Weighted cluster bounds for the periodic Anderson model on the triangular lattice at n = 2

Spin-½ electrons move on an infinite two-dimensional lattice. Each site i also has a second orbital, labelled i′. The bond vectors, in the lattice basis, are (1,0), (0,1), (1,1). Each site has six bonds.

  H = −Σ_bonds t T_ij + Σ_sites [U₂ d_i′ + ε′ n_i′ − v T_ii′],

with T_ij = Σ_σ (c†_iσ c_jσ + h.c.), n_i = n_i↑ + n_i↓ and d_i = n_i↑ n_i↓. Here t = 1, U₂ = 4, ε′ = −2 and v = 1.5. There are n = 2 electrons per site, and e is the ground-state energy per site. How well do clusters of 2 to 4 sites, and stars, bound e from below?

Bounds are rounded outwards (lower ones down, upper ones up), and levels are rounded down unless marked “about”. Unless stated otherwise, gaps and percentages come from the printed numbers.

Single bonds. Sharing each site's terms equally among its bonds writes H as a sum of two-site operators h.
  3 per cell: h = −T_12 − 0.25(T_11′ + T_22′) + (2/3)(d_1′ + d_2′) − (1/3)(n_1′ + n_2′). With N = 0 to 8 electrons the lowest levels are 0, −13/12, −2.1644, −2.5249, −2.7783, −2.5249, −2.1644, −13/12 and 0.
A bond holds N = 4 on average, and that level lies on the levels' lower convex hull, so e ≥ 3 × [−2.7783] = −8.3349.

Stars. Give each site its own terms and half of each of its bonds. Its neighbours then enter through a single orbital 2, with hopping ½√(Σt²).
  Σt² = 6 × 1², so h = −√1.5 T_12 − 1.5 T_11′ + 4 d_1′ − 2 n_1′, with lowest levels 0, −2.9304, −4.9514, −5.2576, −4.9514, −2.9304 and 0 for N = 0 to 6.
So e ≥ −5.2576.

Upper bounds come from trial states. Uncorrelated sites, filled at random so as to minimize just the on-site terms, have energy about −4.1623. A Hartree–Fock state in a quadrupled cell (local spins up to 0.27 per orbital, hardly any net spin) gives e ≤ −4.8104. Separate strips holding 11/15 of the bonds, in matrix-product states of bond dimension 120, give e ≤ −4.8021. A gap is the distance from a lower bound to −4.8104, relative to the energy −4.1623 + 4.8104 = 0.6481 gained over the uncorrelated sites.

Anderson's clusters. Averaging a ground state over the lattice's symmetries keeps its energy and gives equivalent terms equal means. So if a cluster operator h has the same total coefficient, for each type of term, as one cell of H − μ Σ (n_i + n_i′), then e − 2μ = ⟨h⟩, which is at least the lowest level λ of h over all sectors of particle number and Sᶻ. Each bound has its own best μ, and a cluster's means refer to a mixture of the lowest states of h with the right density. The table gives the lower bound on e when each total is shared equally, and when the shares are optimized. Sites are named by position, so 10 is the site at (1,0).
row | sites | shape | bonds | largest sector | equal weights | optimized | gap | seconds
(a) | 00 01 11 | triangle | 3 | 400 | −6.3338 | −6.3338 | 235% | 0.1
(b) | 00 01 10 11 | two triangles | 5 | 4900 | −5.8739 | −5.7697 | 148% | 4
No row reaches the star bound.

Number the sites as listed, from 1. Row (b) has bonds 12 13 14 24 34. In its certificate, at μ = 0.2, h is the sum over rows of the coefficient times the average of the operators.
operators | equal share | mean at equal shares (uncertified) | optimized coefficient, rounded
T_ii′, total −1.5:
  T_11′, T_44′ | 1/2 | 1.07 | −1.47
  T_22′, T_33′ | 1/2 | 1.38 | −0.03
T_ij, total −3:
  T_12, T_13, T_24, T_34 | 4/5 | 0.83 | −2.18
  T_14 | 1/5 | 0.93 | −0.82
d_i′, total 4:
  d_1′, d_4′ | 1/2 | 0.16 | 3.9
  d_2′, d_3′ | 1/2 | 0.19 | 0.1
n_i′, total −2.2:
  n_1′, n_4′ | 1/2 | 1.09 | −2.15
  n_2′, n_3′ | 1/2 | 1.09 | −0.05
n_i, total −0.2:
  n_1, n_4 | 1/2 | 0.83 | −0.2
  n_2, n_3 | 1/2 | 1.00 | 0
With 0, 1, 2, … electrons the lowest levels are about 0.00, −2.05, −4.06, −5.28, −6.10, −6.131, −6.160, −6.169, −6.170, −6.156, −6.128, −6.10, −5.84, −4.85, −3.77, −2.34, −0.80. The proved minimum gives e ≥ −6.1699 + 0.2 × 2 = −5.7699. A separate certificate, not shown, has less rounded coefficients, and its own minimum over all particle numbers gives −5.7697. Equal weights let ⟨T_22′⟩ exceed ⟨T_11′⟩ by 0.31, and the optimum brings both to about 1.21.

Reweighting (b) gains 0.1042, or 10% of its gap at equal weights. By the unrounded bounds of separate runs, reweighting only T_ii′ with T_ij gives 39% of that gain, only n_i′ with n_i gives 15% and only d_i′ gives 1%. Reweighting all but T_ii′ with T_ij gives 17%, all but n_i′ with n_i gives 51% and all but d_i′ gives 48%.

The gap 0.9593 of (b) splits among the terms of H by the difference of their uncertified means:
term | coefficient per site | mean in the bound | in the best trial state | part of the gap
T_ii′ | −1.5 | 1.20797 | 1.35735 | −0.2241
T_ij | −3 | 0.82072 | 0.49513 | 0.9768
d_i′ | 4 | 0.16006 | 0.20151 | 0.1658
n_i′ | −2 | 1.06790 | 1.04756 | 0.0407
These approximate parts add up to 0.9592.

Result: −5.2576 ≤ e ≤ −4.8104, a gap of 69%. The lower bound comes from the stars, as worked above.